Temple and Schur bounds for Fe₄ as a cubane

All 4 sites are Fe³⁺ (s = 5/2). H = Σ J Sᵢ·Sⱼ over 6 bonds (model values, cm⁻¹):
J = 10 on 1–2, 2–4, 3–4
J = 9 on 1–3, 1–4
J = 8 on 2–3
Bound E(S), the lowest energy of total spin S, and find the ground state's spin.

Bounds are rounded outwards (lower ones down, upper ones up), and the squared elements w and the terms of Schur's sum are rounded up. Errors and differences come from the printed numbers.

With S(…) summing spins, H is H₀ = 9 S₁·S₄ + 8 S₂·S₃ + 10 S(1,4)·S(2,3) plus V = −S₁·S₃. If S(1,4) and S(2,3) have spins a and b, H₀ has Kambe's levels ε = −0.5 a(a+1) − b(b+1) + 5 S(S+1) − 148.75. Also −S₁·S₃ ≥ −(5/2)×(5/2) = −6.25.

By Weyl, a sector's nth level is at least its nth ε − 6.25; ρ is this bound for n = 2. Its first Kambe state has ⟨H⟩ = η ≥ E, where each bond of V adds J × projection factors × the dot product of the groups it joins. V's squared elements w to other states follow from 6j symbols, and only nonzero ones are listed. Temple gives E ≥ η − Σw/(ρ − η) if η < ρ. The Schur complement gives E ≥ L if L < ρ and Σ w/(ε − 6.25 − L) ≤ η − L.

S = 0, 6 multiplets: (a, b) = (5, 5) at ε = −193.75, (4, 4) at −178.75, (3, 3) at −166.75, (2, 2) at −157.75, …
  η = −193.75 − 1×(1/2)×(1/2)×(−30) = −186.25, and ρ = −185.
  To (4, 4) at −178.75: w < 1.9098
  Temple: E ≥ −186.25 − 1.9098/1.25 ≥ −187.778.
  Schur: L = −187.142 works, as 1.9098/2.142 ≤ 0.8916 ≤ 0.892.

S = 1, 15 multiplets: (a, b) = (5, 5) at ε = −183.75, (4, 5) at −178.75, (5, 4) at −173.75, (4, 4) at −168.75, …
  η = −183.75 − 1×(1/2)×(1/2)×(−29) = −176.5, and ρ = −185.
  To (4, 5) at −178.75: w = 3/8 = 0.375
  To (5, 4) at −173.75: w = 3/8 = 0.375
  To (4, 4) at −168.75: w < 1.834
  Temple fails, as η ≥ ρ.
  Schur: L = −185.046 works, as 0.375/0.046 + 0.375/5.046 + 1.834/10.046 ≤ 8.1522 + 0.0744 + 0.1826 = 8.4092 ≤ 8.546.

Diagonalization certifies −186.404394 ≤ E(0) ≤ −186.404393. Errors from that upper end, relative to η − E ≈ −186.25 + 186.404393 = 0.154393, with Schur and Ritz keeping the lowest Kambe states exactly:
  Weyl: ≥ −200 (8806%)
  Temple: ≥ −187.778 (890%)
  1 state: ≥ −187.142 (478%), ≤ −186.25 (100%)
  2 states: ≥ −186.4068 (1.6%), ≤ −186.4009 (2.3%)
  3 states: ≥ −186.404415 (0.014%), ≤ −186.404332 (0.040%)
With the true second level, about −174.238, in place of ρ, Temple's formula would give −186.25 − 1.9098/12.012 ≈ −186.4090, an error of 3.0%.

For other spins Weyl gives E(2) ≥ −170 from (5, 5), E(3) ≥ −140 from (5, 5), E(4) ≥ −100 from (5, 5), and no less for the rest. So S = 0 is lowest, by between −185.046 + 186.404393 = 1.358393 and −176.5 + 186.404394 = 9.904394 cm⁻¹.